LiBe⁶⁺ at a bond length of 1.5, lowest π state: a lower bound from the local energy of a combination of Slater functions

An electron moves around these fixed nuclei, with positions (x, y, z) in bohr:
  1: charge 4 at (0, 0, −0.45)
  2: charge 3 at (0, 0, 1.05)
E is the lowest level that is odd in x. In atomic units, without the constant repulsion between the nuclei, H = −∇²/2 + V, where V is the sum over the nuclei of −(charge)/(distance from the nucleus). The lowest such state is χ = x times a positive function, as it has no nodes beyond those that its symmetry forces. Since ∇²χ = 0, ∇²(χf) = χΔf, where Δf = ∇²f + 2∇χ·∇f/χ.
A variational calculation with many Gaussians gives E ≈ −3.9221 (computed). The task is to prove a lower bound without a basis set.

Terms that are alike share a coefficient, and are written as sums:
  Σ is over all the nuclei
  Σ_A is over nucleus 1
  Σ_B is over nucleus 2
  Σ_K is over the pair (1, 2), 1.5 apart
Inside a sum, a is the electron's distance from the first nucleus and b from the second. So |∇a| = 1 and Δa = 4/a, and c = ∇a·∇b is the cosine of the angle between the directions to the two nuclei. Also r² = x² + y² + z².

For a positive function P, which may have cusps but no kink across a surface, the local energy of φ = χP is
  W = Hφ/φ = V − ΔP/(2P).
For any state ψ of this symmetry, integration by parts gives ⟨ψ|H − W|ψ⟩ = ∫|∇ψ − ψ∇φ/φ|²/2 ≥ 0, so E ≥ inf W (Barta's inequality). If P is a linear combination of fixed functions, W ≥ a given bound is one linear constraint on the coefficients for each point, so the best bound comes from linear programs, and needs no integrals. Only a few constraints are active. Adding a multiple of f to P changes W at the rate ((V − W)f − Δf/2)/P. The sum of these rates, weighted by the active constraints' Lagrange multipliers, is the rate at which the best bound starts to change, so it gives the coefficient's sign. The exception is an f that outgrows P far away, as a negative coefficient would then make P negative. Limits are for ε → 0⁺. Where W diverges, the constraint is that its leading coefficient is not negative, and the rates are those of that coefficient. The rates use the printed coefficients. Multipliers and optimized values are only computed. The multipliers add up to 1, apart from those where W diverges, and negligible ones are left out. “Proved” means that P > 0 and W ≥ the bound were verified for all configurations by interval arithmetic on boxes, with 1/r as a coordinate far away, and with each pole bounded through its coefficient. Proved bounds are rounded down, and the gaps and their percentages come from the bounds and E as printed.

Far away, W tends to −k²/2 if P falls off as exp(−kr), so the bound can only approach E if k ≤ √(−2E) ≈ 2.80. Start with equal orbitals on all the nuclei, P = Σ(exp(−2.3a)). At a nucleus, W has a pole with coefficient 4.6/P minus the charge. For one nucleus of each kind:
  nucleus 1: P ≈ 1.032, coefficient 0.457
  nucleus 2: P ≈ 1.032, coefficient 1.457
No pole is negative, and E ≥ −5.91 is proved, which leaves a gap of 2.0 to the computed E. W is lowest at (0, 0, 0.2), 0.65 from nucleus 1, which is constraint (1).

Each new term comes from a scan of simple ones, with exponents and constants sized from the variational calculation. Every candidate in turn is added, with all the coefficients roughly optimized, and is set aside if that fails or makes them very large. One of the rest is picked by how close its bound comes to the computed E, with a penalty for a long formula. The other candidates shown are sampled afterwards, favouring those that gain, but leaving out any that beat it or nearly tie. Pairs of the candidates shown are tried too, though some may be skipped. A pair is kept only if it looks clearly better than those tried that include the term picked and have no tiny coefficient. The search also tries dropping a term that it added earlier. These tries are reported only when they are adopted.

Round 1. About 45 candidates are tried for a term βf, including these:
  f = Σ_K(exp(−2.3a)/(1 + b)), Δf = Σ_K((−9.2/(a(1 + b)) + 5.29/(1 + b) − 4/(b(1 + b)²) + 4.6c/(1 + b)² + 2/(1 + b)³) exp(−2.3a)).
  f = Σ_K(exp(−2.3a − 1.15b)), Δf = Σ_K((−9.2/a − 4.6/b + 1.3225(5 + 4c)) exp(−2.3a − 1.15b)).
  f = r² exp(−2.3√(1 + r²)), Δf = (10 + 5.29r⁴/(1 + r²) + 2.3r⁴/((1 + r²)√(1 + r²)) − 20.7r²/√(1 + r²)) exp(−2.3√(1 + r²)). It outgrows P far away, so β ≥ 0.
  f = Σ_K((a + b)² exp(−1.15a − 1.15b)), Δf = Σ_K((8(a + b)/a − 4.6(a + b)²/a + 8(a + b)/b − 4.6(a + b)²/b + 4(1 + c) − 9.2(1 + c)(a + b) + 2.645(1 + c)(a + b)²) exp(−1.15a − 1.15b)). It outgrows P far away, so β ≥ 0.
  f = Σ_B(a exp(−6a)), Δf = Σ_B((4/a − 36 + 36a) exp(−6a)).
  f = Σ_K(exp(−1.84a − 0.46b)), Δf = Σ_K((−7.36/a − 1.84/b + 0.2116(17 + 8c)) exp(−1.84a − 0.46b)).
  f = Σ_K((b − a) exp(−2.3b)), Δf = Σ_K((−4/a + 4/b − 9.2(b − a)/b + 4.6(c − 1) + 5.29(b − a)) exp(−2.3b)).
With all the coefficients optimized again:
  f | rate at (1) | best β | bound
  Σ_K(exp(−2.3a)/(1 + b)) | 0.95 | 7.2 | −4.63
  Σ_K(exp(−2.3a − 1.15b)) | 1.2 | 5.4 | −4.41
  r² exp(−2.3√(1 + r²)) | −1.2 | no gain (meaning under about 1% of what is left to gain)
  Σ_K((a + b)² exp(−1.15a − 1.15b)) | −5.2 | no gain
  Σ_B(a exp(−6a)) | −0.048 | −3.3 | −5.76
  Σ_K(exp(−1.84a − 0.46b)) | 1.1 | 2.9 | −5.02
  Σ_K((b − a) exp(−2.3b)) | 2.0 | 0.34 | −5.26
Keep Σ_K(exp(−2.3a − 1.15b)), so that P = Σ(exp(−2.3a)) + β Σ_K(exp(−2.3a − 1.15b)).
With β = 5, E ≥ −4.42 is proved, which leaves a gap of 0.50.
At the optimum, the active constraint is:
  (1) (1.1, 0, 0.3), 1.3 from nuclei 1 and 2: multiplier 1

Round 2. About 45 candidates are tried for a term γf, including these:
  f = Σ_A(exp(−2.3a)/(1 + a)), Δf = Σ_A((−9.2/(a(1 + a)) + 5.29/(1 + a) − 4/(a(1 + a)²) + 4.6/(1 + a)² + 2/(1 + a)³) exp(−2.3a)).
  f = Σ_K(exp(−3a − 3b)), Δf = Σ_K((−12/a − 12/b + 18 + 18c) exp(−3a − 3b)).
  f = Σ_K(a² exp(−2.3b)), Δf = Σ_K((10 − 9.2a²/b + 5.29a² − 9.2ac) exp(−2.3b)). It outgrows P far away, so γ ≥ 0.
  f = Σ_B(exp(−4a)), Δf = Σ_B((16 − 16/a) exp(−4a)).
  f = Σ_K(ab exp(−2a − 2b)), Δf = Σ_K((4a/b + 4b/a − 12a − 12b + 2c + 8ab − 4ac − 4bc + 8abc) exp(−2a − 2b)).
With all the coefficients optimized again:
  f | rate at (1) | best γ | bound
  Σ_A(exp(−2.3a)/(1 + a)) | −0.078 | −0.39 | −4.38
  Σ_K(exp(−3a − 3b)) | −0.0097 | −6.0 | −4.36
  Σ_K(a² exp(−2.3b)) | −0.92 | no gain
  Σ_B(exp(−4a)) | −0.096 | −0.28 | −4.39
  Σ_K(ab exp(−2a − 2b)) | 0.080 | 5.3 | −4.10
Keep Σ_K(ab exp(−2a − 2b)), so that P = Σ(exp(−2.3a)) + β Σ_K(exp(−2.3a − 1.15b)) + γ Σ_K(ab exp(−2a − 2b)).
With γ = 5.3 and β = 3.1, E ≥ −4.106 is proved, which leaves a gap of 0.18.

Round 3. So far k = 2.3. Try other values in P = Σ(exp(−ka)) + β Σ_K(exp(−ka − 0.5kb)) + γ Σ_K(ab exp(−2a − 2b)), optimizing the coefficients for each:
  k = 2: set aside (meaning that the optimization failed, or made a coefficient far larger)
  k = 2.2: −4.132
  k = 2.3: −4.102
  k = 2.4: −4.145
  k = 2.6: −4.331
  k = 2.8: −4.589
So k stays at 2.3.

Round 4. About 45 candidates are tried for a term δf, including these:
  f = Σ_K((a − b)² exp(−1.15a − 1.15b)), Δf = Σ_K((8(a − b)/a − 4.6(a − b)²/a − 8(a − b)/b − 4.6(a − b)²/b + 4(1 − c) + 2.645(1 + c)(a − b)²) exp(−1.15a − 1.15b)).
  f = Σ_B(a exp(−6a)).
  f = z² exp(−4√(3 + r²)), Δf = (2 + 16r²z²/(3 + r²) + 4r²z²/((3 + r²)√(3 + r²)) − 36z²/√(3 + r²)) exp(−4√(3 + r²)).
  f = Σ_K(exp(−3a − 3b)).
With all the coefficients optimized again:
  f | best δ | bound
  Σ_K((a − b)² exp(−1.15a − 1.15b)) | −0.12 | −4.094
  Σ_B(a exp(−6a)) | no gain
  z² exp(−4√(3 + r²)) | −41 | −4.060
  Σ_K(exp(−3a − 3b)) | no gain
Keep z² exp(−4√(3 + r²)), so that P = Σ(exp(−2.3a)) + β Σ_K(exp(−2.3a − 1.15b)) + γ Σ_K(ab exp(−2a − 2b)) + δz² exp(−4√(3 + r²)).
With δ = −40, γ = 5 and β = 3.04, E ≥ −4.063 is proved, which leaves a gap of 0.14.
At the optimum, the active constraints are:
  (1) (1.03, 0, −0.48), 1.0 from nucleus 1: multiplier 0.84
  (2) (0, 0, 0.54), 0.51 from nucleus 2: multiplier 0.15
  (3) (1.1, 0, 0.2), 1.3 from nucleus 1: multiplier 0.01

Round 5. About 45 candidates are tried for a term ηf, including these:
  f = Σ_K((a + b) exp(−1.15a − 1.15b)), Δf = Σ_K((4/a − 4.6(a + b)/a + 4/b − 4.6(a + b)/b − 4.6(1 + c) + 2.645(1 + c)(a + b)) exp(−1.15a − 1.15b)). It outgrows P far away, so η ≥ 0.
  f = Σ_B(a exp(−2.3a)), Δf = Σ_B((4/a − 13.8 + 5.29a) exp(−2.3a)). It outgrows P far away, so η ≥ 0.
  f = Σ_K(exp(−1.15a − 1.15b)), Δf = Σ_K((−4.6/a − 4.6/b + 2.645(1 + c)) exp(−1.15a − 1.15b)).
  f = Σ_K((b − a) exp(−2.3b)).
  f = Σ_K(exp(−2.3b)/(1 + a)), Δf = Σ_K((−9.2/(b(1 + a)) + 5.29/(1 + a) − 4/(a(1 + a)²) + 4.6c/(1 + a)² + 2/(1 + a)³) exp(−2.3b)).
  f = z exp(−2.3√(3 + r²))/(3 + r²), Δf = (−16.1z/((3 + r²)√(3 + r²)) − 14z/(3 + r²)² + 5.29r²z/(3 + r²)² + 11.5r²z/((3 + r²)²√(3 + r²)) + 8r²z/(3 + r²)³) exp(−2.3√(3 + r²)).
With all the coefficients optimized again:
  f | rates at (1), (2), (3) | weighted sum | best η | bound
  Σ_K((a + b) exp(−1.15a − 1.15b)) | 0.095, −1.1, 0.33 | −0.082 | no gain
  Σ_B(a exp(−2.3a)) | −0.15, −0.60, 0.013 | −0.22 | no gain
  Σ_K(exp(−1.15a − 1.15b)) | −0.013, 0.24, 0.11 | 0.026 | no gain
  Σ_K((b − a) exp(−2.3b)) | 0.044, 1.1, 0.37 | 0.21 | 0.23 | −4.042
  Σ_K(exp(−2.3b)/(1 + a)) | −0.064, 0.54, −0.049 | 0.027 | 0.075 | −4.058
  z exp(−2.3√(3 + r²))/(3 + r²) | −0.012, 0.00027, 0.0059 | −0.010 | −1.3 | −4.053
Keep Σ_K((b − a) exp(−2.3b)), so that P = Σ(exp(−2.3a)) + β Σ_K(exp(−2.3a − 1.15b)) + γ Σ_K(ab exp(−2a − 2b)) + δz² exp(−4√(3 + r²)) + η Σ_K((b − a) exp(−2.3b)).
With η = 0.2, δ = −50, γ = 4 and β = 2.4, E ≥ −4.044 is proved, which leaves a gap of 0.12.
At the optimum, the active constraints are:
  (1) (0.74, 0, −0.27), 0.76 from nucleus 1: multiplier 0.65
  (2) (0.99, 0, −0.73), 1.0 from nucleus 1: multiplier 0.35
  (3) (ε, 0, 1.05), on nucleus 2: the coefficient of 1/ε in W, multiplier 0.0089

Round 6. About 45 candidates are tried for a term ζf, including these:
  f = Σ_K(exp(−2.3b)/(3 + a)), Δf = Σ_K((−9.2/(b(3 + a)) + 5.29/(3 + a) − 4/(a(3 + a)²) + 4.6c/(3 + a)² + 2/(3 + a)³) exp(−2.3b)).
  f = exp(−4√(3 + r²)), Δf = (16r²/(3 + r²) + 4r²/((3 + r²)√(3 + r²)) − 20/√(3 + r²)) exp(−4√(3 + r²)).
  f = Σ_K(exp(−2.3a)/(1 + b)).
  f = exp(−4√(1 + r²)), Δf = (16r²/(1 + r²) + 4r²/((1 + r²)√(1 + r²)) − 20/√(1 + r²)) exp(−4√(1 + r²)).
  f = Σ_K((a + b) exp(−1.15a − 1.15b)). It outgrows P far away, so ζ ≥ 0.
  f = Σ_K(exp(−2.3b)/(1 + a)).
With all the coefficients optimized again:
  f | rates at (1), (2), (3) | weighted sum | best ζ | bound
  Σ_K(exp(−2.3b)/(3 + a)) | −0.058, −0.028, 0.44 | −0.044 | −0.49 | −4.021
  exp(−4√(3 + r²)) | 0.00077, 0.00057, −0.0012 | 0.00069 | 78 | −4.000
  Σ_K(exp(−2.3a)/(1 + b)) | 0.068, 0.042, −0.041 | 0.059 | 0.65 | −4.011
  exp(−4√(1 + r²)) | 0.019, −0.0074, −0.012 | 0.0097 | 2.3 | −4.021
  Σ_K((a + b) exp(−1.15a − 1.15b)) | −0.40, 0.075, −0.70 | −0.24 | no gain
  Σ_K(exp(−2.3b)/(1 + a)) | −0.11, −0.058, 0.79 | −0.085 | −0.22 | −4.025
Keep exp(−4√(3 + r²)), so that P = Σ(exp(−2.3a)) + β Σ_K(exp(−2.3a − 1.15b)) + γ Σ_K(ab exp(−2a − 2b)) + δz² exp(−4√(3 + r²)) + η Σ_K((b − a) exp(−2.3b)) + ζ exp(−4√(3 + r²)).
With ζ = 80, η = 0.28, δ = −50, γ = 1.3 and β = 2.3, E ≥ −4.003 is proved, which leaves a gap of 0.081.
At the optimum, the active constraints are:
  (1) (0.64, 0, −0.43), 0.64 from nucleus 1: multiplier 0.62
  (2) (1.08, 0, 0.57), 1.2 from nucleus 2: multiplier 0.36
  (3) (1, 0, −1), 1.1 from nucleus 1: multiplier 0.02
  (4) (ε, 0, 1.05), on nucleus 2: the coefficient of 1/ε in W, multiplier 0.027

Round 7. About 40 candidates are tried for a term κf, including these:
  f = Σ_A(exp(−2.3a)/(3 + a)), Δf = Σ_A((−9.2/(a(3 + a)) + 5.29/(3 + a) − 4/(a(3 + a)²) + 4.6/(3 + a)² + 2/(3 + a)³) exp(−2.3a)).
  f = Σ_A(a² exp(−2.3a)), Δf = Σ_A((10 − 18.4a + 5.29a²) exp(−2.3a)). It outgrows P far away, so κ ≥ 0.
  f = Σ_K((a − b)² exp(−1.15a − 1.15b)).
  f = Σ_K(exp(−2.3a)/(1 + b)).
With all the coefficients optimized again:
  f | rates at (1), (2), (3), (4) | weighted sum | best κ | bound
  Σ_A(exp(−2.3a)/(3 + a)) | 0.093, −0.056, 0.066, −0.031 | 0.038 | 0.61 | −3.988
  Σ_A(a² exp(−2.3a)) | −1.1, 0.026, 0.72, −0.31 | −0.67 | no gain
  Σ_K((a − b)² exp(−1.15a − 1.15b)) | 0.30, −0.33, 0.27, 1.1 | 0.10 | 0.097 | −3.996
  Σ_K(exp(−2.3a)/(1 + b)) | 0.098, −0.068, 0.037, −0.046 | 0.036 | 0.62 | −3.985
Keep Σ_K(exp(−2.3a)/(1 + b)), so that P = Σ(exp(−2.3a)) + β Σ_K(exp(−2.3a − 1.15b)) + γ Σ_K(ab exp(−2a − 2b)) + δz² exp(−4√(3 + r²)) + η Σ_K((b − a) exp(−2.3b)) + ζ exp(−4√(3 + r²)) + κ Σ_K(exp(−2.3a)/(1 + b)).
With κ = 0.6, ζ = 60, η = 0.22, δ = −50, γ = 3 and β = 2.17, E ≥ −3.987 is proved, which leaves a gap of 0.065.

In all, P = Σ(exp(−2.3a)) + 2.17 Σ_K(exp(−2.3a − 1.15b)) + 3 Σ_K(ab exp(−2a − 2b)) − 50z² exp(−4√(3 + r²)) + 0.22 Σ_K((b − a) exp(−2.3b)) + 60 exp(−4√(3 + r²)) + 0.6 Σ_K(exp(−2.3a)/(1 + b))
gives E ≥ −3.987. The gap is 1.7% of the binding energy, −E.